Three-index conditions on a few orbitals: HBeCH₃, (6e, 8o)

The model geometry is C3v, with these bond lengths in Å: Be–C 1.68; Be–H1 1.34; C–H2, C–H3, C–H4 1.10. Angles: C–Be–H1 180°, H2–C–Be 112°. H is the Coulomb Hamiltonian of 6 electrons in the 8 natural orbitals of a ¹A′ CASSCF/cc-pVDZ solution, with 4 inner orbitals (4 a′) kept full. This finite model is defined by its integrals in double precision, and its lower bounds say nothing about the continuum.

Orbitals (Cs labels; main atomic weights; outer means beyond the valence shells):
1 (a′): σ(C–H); H2/H3/H4 1s 41%, C 2p 38%
2 (a′): σ(C–H2); C 2p 56%, H2 1s 29%
3 (a″): σ(C–H3, C–H4); C 2p 56%, H3/H4 1s 44%
4 (a′): σ*(C–H); H2/H3/H4 1s 51%, C 2s 29%
5 (a′): σ*(C–H2); C 2p 43%, H2 1s 36%
6 (a″): σ*(C–H3, C–H4); H3/H4 1s 55%, C 2p 43%
7 (a′), 8 (a″): outer

The determinant Φ with occupations |22200000⟩ lies at −54.8218 hartree. E is H's lowest singlet eigenvalue, in millihartree (mEh) from there, and −E will be called the correlation energy. On which orbitals must T1 and T2′ be imposed to mend the DQG lower bound?

Energy bounds are rounded outwards (lower ones down, upper ones up). The gaps and percentages that follow come from the printed numbers.

⟨H⟩ is linear in the one- and two-electron density matrices (the moments), so its minimum under conditions that every state obeys is a lower bound, here certified in interval arithmetic. The minimizing moments are called the optimum. With annihilators a, occupations n = a†a and their total N, ⟨B†B⟩ ≥ 0 for any linear combination B of monomials aa (D), a†a† (Q) or a†a (G). For aaa (T1) or a†aa (T2), the three-electron terms cancel in ⟨B†B + BB†⟩ ≥ 0. T2′ is ⟨B†B + CC†⟩ ≥ 0, where C is of type a†aa and B adds single annihilators to it. The moments are spin-invariant, and obey the sum rules ⟨X(N − 6)⟩ = ⟨XS_z⟩ = 0 for X = 1 or a†a.

Full CI (606 ¹A′ functions) gives a state Ψ with the leading weights |22200000⟩ 0.963, |11211000⟩ 0.0042, |12110100⟩ 0.0042, |20202000⟩ 0.0041, |22000200⟩ 0.0041, |02220000⟩ 0.0031 and occupations 1.978, 1.974, 1.974, 0.022, 0.019, 0.019, 0.008, 0.008. Ψ proves E ≤ −72.2729 and is numerically exact, so a lower bound's gap to that is its own slack. DQG gives E ≥ −81.87 in 0.2 s, a gap of 9.5971 mEh, or 13% of the correlation energy.

Restricted to k orbitals, T1 and T2′ are matrices with one row for each operator, or k(2k² − k + 1) spin-adapted rows. The DQG optimum, with (uncertified) occupations 1.972, 1.970, 1.970, 0.024, 0.021, 0.021, 0.010, 0.010, violates them by over 10⁻⁵ on 1 of the 28 pairs, 21 of the 56 triples and 60 of the 70 quadruples of orbitals. An eigenvalue is the least value of a condition's mean square over B with coefficients of norm 1. Each line below adds the conditions on one of the most violated sets to DQG, or on all sets of a size at once, as separate matrices.
orbitals | rows | lowest eigenvalue | E ≥ | DQG gap closed
{1,4} | 14 | −0.00010 | −81.87 | 0%
{1,2,8} | 48 | −0.0013 | −81.83 | 0.4%
{4,5,7} | 48 | −0.0011 | −81.80 | 0.7%
{1,4,7} | 48 | −0.00097 | −81.84 | 0.3%
{1,2,5,7} | 116 | −0.0026 | −81.54 | 3.4%
{1,2,4,7} | 116 | −0.0020 | −81.62 | 2.6%
{1,2,6,8} | 116 | −0.0020 | −81.72 | 1.6%
{2,4,5,7} | 116 | −0.0018 | −81.56 | 3.2%
all pairs | 392 | – | −81.87 | 0%
all triples | 2688 | – | −81.65 | 2.3%
all quadruples | 8120 | – | −80.73 | 12%

Now grow the best of those quadruples, 1 [σ(C–H)], 2 [σ(C–H2)], 5 [σ*(C–H2)] and 7 [outer], by adding each time the orbital that exposes the lowest eigenvalue. The DQG optimum violates T2′ on the set. Take B₁ = a†₅↑a₇↑a₂↑, B₂ = a†₇↓a₅↓a₂↑, B₃ = a†₇↓a₇↑a₂↓ and B₄ = a†₇↓a₇↑a₁↓ (braces are anticommutators).
rounded mean of | Ψ | DQG
{B₁†, B₁} = n₂↑(1−n₅↑)n₇↑ + (1−n₂↑)n₅↑(1−n₇↑) = n₅↑ − n₂↑n₅↑ + n₂↑n₇↑ − n₅↑n₇↑ | 0.00835 | 0.00893
{B₂†, B₂} = n₂↑n₅↓(1−n₇↓) + (1−n₂↑)(1−n₅↓)n₇↓ | 0.00544 | 0.00431
{B₃†, B₃} = n₂↓n₇↑(1−n₇↓) + (1−n₂↓)(1−n₇↑)n₇↓ | 0.00284 | 0.00231
{B₄†, B₄} = n₁↓n₇↑(1−n₇↓) + (1−n₁↓)(1−n₇↑)n₇↓ | 0.00210 | 0.00145
{B₁†, B₂} = [n₂↑ + (1−n₂↑)]a†₇↑a†₇↓a₅↓a₅↑ = a†₇↑a†₇↓a₅↓a₅↑ | 0.00296 | 0.00385
{B₁†, B₃} = −[n₇↑ + (1−n₇↑)]a†₂↑a†₇↓a₅↑a₂↓ = −a†₂↑a†₇↓a₅↑a₂↓ | −0.00159 | −0.00152
{B₁†, B₄} = −[n₇↑ + (1−n₇↑)]a†₂↑a†₇↓a₅↑a₁↓ = −a†₂↑a†₇↓a₅↑a₁↓ | 0.00067 | 0.00119
{B₂†, B₃} = [(1−n₇↓) + n₇↓]a†₂↑a†₅↓a₇↑a₂↓ = a†₂↑a†₅↓a₇↑a₂↓ | 0.00159 | 0.00152
{B₂†, B₄} = [(1−n₇↓) + n₇↓]a†₂↑a†₅↓a₇↑a₁↓ = a†₂↑a†₅↓a₇↑a₁↓ | 0.00014 | 0.00012
{B₃†, B₄} = [n₇↑(1−n₇↓) − (1−n₇↑)n₇↓]a†₂↓a₁↓ = (n₇↑ − n₇↓)a†₂↓a₁↓ | 0.00022 | 0.00084
For B = 2B₁ − 2B₂ + 3B₃ − 2B₄, the last column gives ⟨B†B + BB†⟩ = 4×0.00893 + 4×0.00431 + 9×0.00231 + 4×0.00145 − 8×0.00385 − 12×0.00152 − 8×0.00119 − 12×0.00152 + 8×0.00012 − 12×0.00084 = −0.00637, against 0.02040 in Ψ. With 116 rows on {1,2,5,7} (0.2 s), E ≥ −81.54: 3.4% of the DQG gap is closed.

Adding orbital 3, 4, 6 or 8 would expose an eigenvalue of −0.0012, −0.0031, −0.00064 or −0.0017, so 4 [σ*(C–H)] is next. The previous optimum violates T1 on the enlarged set. Take B₁ = a₇↓a₇↑a₁↑ and B₂ = a₄↓a₄↑a₁↑.
rounded mean of | Ψ | optimum
{B₁†, B₁} = n₁↑n₇↑n₇↓ + (1−n₁↑)(1−n₇↑)(1−n₇↓) = 1 − n₁↑ − n₇↑ − n₇↓ + n₁↑n₇↑ + n₁↑n₇↓ + n₇↑n₇↓ | 0.0111 | 0.0123
{B₂†, B₂} = n₁↑n₄↑n₄↓ + (1−n₁↑)(1−n₄↑)(1−n₄↓) | 0.0036 | 0.0001
{B₁†, B₂} = [n₁↑ + (1−n₁↑)]a†₇↑a†₇↓a₄↓a₄↑ = a†₇↑a†₇↓a₄↓a₄↑ | 0.0021 | 0.0029
In the last column the cross term's size exceeds the Cauchy–Schwarz limit √(0.0123×0.0001) = 0.0011. For B = B₁ − 3B₂, ⟨B†B + BB†⟩ = 0.0123 + 9×0.0001 − 6×0.0029 = −0.0042, against 0.0309 in Ψ.
The previous optimum violates T2′ on the enlarged set. Take B₁ = a†₅↓a₄↑a₂↑, B₂ = a†₄↓a₄↑a₂↑, B₃ = a†₅↓a₅↑a₂↑ and B₄ = a†₄↓a₅↑a₂↑.
rounded mean of | Ψ | optimum
{B₁†, B₁} = n₂↑n₄↑(1−n₅↓) + (1−n₂↑)(1−n₄↑)n₅↓ = n₅↓ + n₂↑n₄↑ − n₂↑n₅↓ − n₄↑n₅↓ | 0.01162 | 0.01320
{B₂†, B₂} = n₂↑n₄↑(1−n₄↓) + (1−n₂↑)(1−n₄↑)n₄↓ | 0.00675 | 0.00614
{B₃†, B₃} = n₂↑n₅↑(1−n₅↓) + (1−n₂↑)(1−n₅↑)n₅↓ | 0.00304 | 0.00285
{B₄†, B₄} = n₂↑(1−n₄↓)n₅↑ + (1−n₂↑)n₄↓(1−n₅↑) | 0.00254 | 0.00109
{B₁†, B₂} = −[n₂↑n₄↑ − (1−n₂↑)(1−n₄↑)]a†₄↓a₅↓ = (1 − n₂↑ − n₄↑)a†₄↓a₅↓ | 0.00124 | 0.00078
{B₁†, B₃} = [n₂↑(1−n₅↓) − (1−n₂↑)n₅↓]a†₄↑a₅↑ = (n₂↑ − n₅↓)a†₄↑a₅↑ | −0.00251 | −0.00232
{B₁†, B₄} = −[n₂↑ + (1−n₂↑)]a†₄↑a†₄↓a₅↓a₅↑ = −a†₄↑a†₄↓a₅↓a₅↑ | −0.00299 | −0.00266
{B₂†, B₃} = [n₂↑ + (1−n₂↑)]a†₄↑a†₅↓a₅↑a₄↓ = a†₄↑a†₅↓a₅↑a₄↓ | −0.00233 | −0.00269
{B₂†, B₄} = [n₂↑(1−n₄↓) − (1−n₂↑)n₄↓]a†₄↑a₅↑ = (n₂↑ − n₄↓)a†₄↑a₅↑ | −0.00128 | −0.00134
{B₃†, B₄} = −[n₂↑n₅↑ − (1−n₂↑)(1−n₅↑)]a†₄↓a₅↓ = (1 − n₂↑ − n₅↑)a†₄↓a₅↓ | 0.00002 | −0.00020
For B = B₁ + B₂ + 2B₃ + 3B₄, the last column gives ⟨B†B + BB†⟩ = 0.01320 + 0.00614 + 4×0.00285 + 9×0.00109 + 2×0.00078 − 4×0.00232 − 6×0.00266 − 4×0.00269 − 6×0.00134 − 12×0.00020 = −0.00433, against 0.01113 in Ψ. With 230 rows on {1,2,4,5,7} (0.4 s), E ≥ −80.19: 18% of the DQG gap is closed.

Adding orbital 3, 6 or 8 would expose an eigenvalue of −0.0019, −0.0014 or −0.0022, so 8 [outer] is next. The previous optimum violates T2′ on the enlarged set. Take B₁ = n₈↑a₂↑, B₂ = n₈↓a₂↑, B₃ = a†₈↓a₈↑a₁↓ and B₄ = a†₈↓a₈↑a₂↓.
rounded mean of | Ψ | optimum
{B₁†, B₁} = n₂↑n₈↑ + (1−n₂↑)n₈↑ = n₈↑ | 0.00377 | 0.00512
{B₂†, B₂} = n₂↑n₈↓ + (1−n₂↑)n₈↓ | 0.00377 | 0.00512
{B₃†, B₃} = n₁↓n₈↑(1−n₈↓) + (1−n₁↓)(1−n₈↑)n₈↓ | 0.00210 | 0.00126
{B₄†, B₄} = n₂↓n₈↑(1−n₈↓) + (1−n₂↓)(1−n₈↑)n₈↓ | 0.00191 | 0.00079
{B₁†, B₂} = n₂↑n₈↑n₈↓ + (1−n₂↑)n₈↑n₈↓ = n₈↑n₈↓ | 0.00193 | 0.00391
{B₁†, B₃} = a†₈↓a₈↑a₁↓a†₂↑a†₈↑a₈↑ = −a†₂↑a†₈↓a₈↑a₁↓ | −0.00022 | −0.00077
{B₁†, B₄} = a†₈↓a₈↑a₂↓a†₂↑a†₈↑a₈↑ = −a†₂↑a†₈↓a₈↑a₂↓ | 0.00007 | −0.00043
{B₂†, B₃} = a†₂↑a†₈↓a₈↓a†₈↓a₈↑a₁↓ = a†₂↑a†₈↓a₈↑a₁↓ | 0.00022 | 0.00077
{B₂†, B₄} = a†₂↑a†₈↓a₈↓a†₈↓a₈↑a₂↓ = a†₂↑a†₈↓a₈↑a₂↓ | −0.00007 | 0.00043
{B₃†, B₄} = [n₈↑(1−n₈↓) − (1−n₈↑)n₈↓]a†₁↓a₂↓ = (n₈↑ − n₈↓)a†₁↓a₂↓ | −0.00022 | −0.00077
For B = B₁ − B₂ + B₃ + B₄, the last column gives ⟨B†B + BB†⟩ = 0.00512 + 0.00512 + 0.00126 + 0.00079 − 2×0.00391 − 2×0.00077 − 2×0.00043 − 2×0.00077 − 2×0.00043 − 2×0.00077 = −0.00187, against 0.00665 in Ψ. With 402 rows on {1,2,4,5,7,8} (0.6 s), E ≥ −79.61: 24% of the DQG gap is closed.

Adding orbital 3 or 6 would expose an eigenvalue of −0.0026 or −0.0024, so 3 [σ(C–H3, C–H4)] is next. The previous optimum violates T2′ on the enlarged set. Take B₁ = a†₁↓a₄↑a₃↑, B₂ = a†₇↓a₈↑a₄↑, B₃ = a†₈↓a₇↑a₄↑ and B₄ = a†₃↓a₄↑a₁↑.
rounded mean of | Ψ | optimum
{B₁†, B₁} = (1−n₁↓)n₃↑n₄↑ + n₁↓(1−n₃↑)(1−n₄↑) = n₁↓ − n₁↓n₃↑ − n₁↓n₄↑ + n₃↑n₄↑ | 0.01261 | 0.01246
{B₂†, B₂} = n₄↑(1−n₇↓)n₈↑ + (1−n₄↑)n₇↓(1−n₈↑) | 0.00324 | 0.00394
{B₃†, B₃} = n₄↑n₇↑(1−n₈↓) + (1−n₄↑)(1−n₇↑)n₈↓ | 0.00324 | 0.00309
{B₄†, B₄} = n₁↑(1−n₃↓)n₄↑ + (1−n₁↑)n₃↓(1−n₄↑) | 0.00363 | 0.00191
{B₁†, B₂} = −[n₄↑ + (1−n₄↑)]a†₃↑a†₇↓a₈↑a₁↓ = −a†₃↑a†₇↓a₈↑a₁↓ | −0.00022 | −0.00070
{B₁†, B₃} = −[n₄↑ + (1−n₄↑)]a†₃↑a†₈↓a₇↑a₁↓ = −a†₃↑a†₈↓a₇↑a₁↓ | −0.00022 | −0.00073
{B₁†, B₄} = −[n₄↑ + (1−n₄↑)]a†₃↑a†₃↓a₁↓a₁↑ = −a†₃↑a†₃↓a₁↓a₁↑ | −0.00363 | −0.00435
{B₂†, B₃} = −[n₄↑ + (1−n₄↑)]a†₈↑a†₈↓a₇↓a₇↑ = −a†₈↑a†₈↓a₇↓a₇↑ | −0.00085 | −0.00091
{B₂†, B₄} = −[n₄↑ + (1−n₄↑)]a†₃↓a†₈↑a₇↓a₁↑ = −a†₃↓a†₈↑a₇↓a₁↑ | −0.00022 | −0.00073
{B₃†, B₄} = −[n₄↑ + (1−n₄↑)]a†₃↓a†₇↑a₈↓a₁↑ = −a†₃↓a†₇↑a₈↓a₁↑ | −0.00022 | −0.00070
For B = B₁ + B₂ + B₃ + 3B₄, the last column gives ⟨B†B + BB†⟩ = 0.01246 + 0.00394 + 0.00309 + 9×0.00191 − 2×0.00070 − 2×0.00073 − 6×0.00435 − 2×0.00091 − 6×0.00073 − 6×0.00070 = −0.00268, against 0.02476 in Ψ. With 644 rows on {1,2,3,4,5,7,8} (1.4 s), E ≥ −77.30: 48% of the DQG gap is closed.

Orbital 6 [σ*(C–H3, C–H4)] comes last. The previous optimum violates T1 on the enlarged set. Take B₁ = a₈↓a₈↑a₃↑, B₂ = a₈↑a₆↑a₃↓ and B₃ = a₆↓a₆↑a₃↑.
rounded mean of | Ψ | optimum
{B₁†, B₁} = n₃↑n₈↑n₈↓ + (1−n₃↑)(1−n₈↑)(1−n₈↓) = 1 − n₃↑ − n₈↑ − n₈↓ + n₃↑n₈↑ + n₃↑n₈↓ + n₈↑n₈↓ | 0.01087 | 0.00995
{B₂†, B₂} = n₃↓n₆↑n₈↑ + (1−n₃↓)(1−n₆↑)(1−n₈↑) | 0.00592 | 0.00362
{B₃†, B₃} = n₃↑n₆↑n₆↓ + (1−n₃↑)(1−n₆↑)(1−n₆↓) | 0.00521 | 0.00229
{B₁†, B₂} = −[n₈↑ + (1−n₈↑)]a†₃↑a†₈↓a₆↑a₃↓ = −a†₃↑a†₈↓a₆↑a₃↓ | −0.00159 | −0.00156
{B₁†, B₃} = [n₃↑ + (1−n₃↑)]a†₈↑a†₈↓a₆↓a₆↑ = a†₈↑a†₈↓a₆↓a₆↑ | 0.00296 | 0.00372
{B₂†, B₃} = [n₆↑ + (1−n₆↑)]a†₃↓a†₈↑a₆↓a₃↑ = a†₃↓a†₈↑a₆↓a₃↑ | 0.00159 | 0.00156
For B = B₁ + B₂ − 2B₃, the last column gives ⟨B†B + BB†⟩ = 0.00995 + 0.00362 + 4×0.00229 − 2×0.00156 − 4×0.00372 − 4×0.00156 = −0.00151, against 0.01625 in Ψ.
The previous optimum violates T2′ on the enlarged set. Take B₁ = a†₆↓a₅↑a₃↑, B₂ = a†₆↓a₄↑a₃↑, B₃ = a†₅↓a₆↑a₃↑ and B₄ = a†₄↓a₆↑a₃↑.
rounded mean of | Ψ | optimum
{B₁†, B₁} = n₃↑n₅↑(1−n₆↓) + (1−n₃↑)(1−n₅↑)n₆↓ = n₆↓ + n₃↑n₅↑ − n₃↑n₆↓ − n₅↑n₆↓ | 0.01223 | 0.01369
{B₂†, B₂} = n₃↑n₄↑(1−n₆↓) + (1−n₃↑)(1−n₄↑)n₆↓ | 0.01162 | 0.01345
{B₃†, B₃} = n₃↑(1−n₅↓)n₆↑ + (1−n₃↑)n₅↓(1−n₆↑) | 0.00246 | 0.00153
{B₄†, B₄} = n₃↑(1−n₄↓)n₆↑ + (1−n₃↑)n₄↓(1−n₆↑) | 0.00254 | 0.00136
{B₁†, B₂} = [n₃↑(1−n₆↓) − (1−n₃↑)n₆↓]a†₅↑a₄↑ = (n₃↑ − n₆↓)a†₅↑a₄↑ | 0.00251 | 0.00270
{B₁†, B₃} = −[n₃↑ + (1−n₃↑)]a†₅↑a†₅↓a₆↓a₆↑ = −a†₅↑a†₅↓a₆↓a₆↑ | −0.00223 | −0.00271
{B₁†, B₄} = [n₃↑ + (1−n₃↑)]a†₄↓a†₅↑a₆↓a₆↑ = a†₄↓a†₅↑a₆↓a₆↑ | 0.00122 | 0.00125
{B₂†, B₃} = −[n₃↑ + (1−n₃↑)]a†₄↑a†₅↓a₆↓a₆↑ = −a†₄↑a†₅↓a₆↓a₆↑ | 0.00122 | 0.00125
{B₂†, B₄} = −[n₃↑ + (1−n₃↑)]a†₄↑a†₄↓a₆↓a₆↑ = −a†₄↑a†₄↓a₆↓a₆↑ | −0.00299 | −0.00354
{B₃†, B₄} = −[n₃↑n₆↑ − (1−n₃↑)(1−n₆↑)]a†₄↓a₅↓ = (1 − n₃↑ − n₆↑)a†₄↓a₅↓ | −0.00002 | −0.00015
For B = B₁ − B₂ + 2B₃ − 3B₄, the last column gives ⟨B†B + BB†⟩ = 0.01369 + 0.01345 + 4×0.00153 + 9×0.00136 − 2×0.00270 − 4×0.00271 − 6×0.00125 − 4×0.00125 − 6×0.00354 + 12×0.00015 = −0.00268, against 0.01271 in Ψ. With 968 rows on {1,2,3,4,5,6,7,8} (4.2 s), E ≥ −72.4265: 98% of the DQG gap is closed, and 0.1536 mEh (0.21% of the correlation energy) is left.

Leaving one orbital out loses part of the full gain, from DQG to T1 and T2′ on all orbitals:
orbital | occupation in Ψ | E ≥ | share of the full gain lost
1 [σ(C–H)] | 1.978 | −78.09 | 60%
2 [σ(C–H2)] | 1.974 | −78.05 | 60%
3 [σ(C–H3, C–H4)] | 1.974 | −77.57 | 54%
4 [σ*(C–H)] | 0.022 | −77.92 | 58%
5 [σ*(C–H2)] | 0.019 | −77.91 | 58%
6 [σ*(C–H3, C–H4)] | 0.019 | −77.30 | 52%
7 [outer] | 0.008 | −77.13 | 50%
8 [outer] | 0.008 | −76.72 | 45%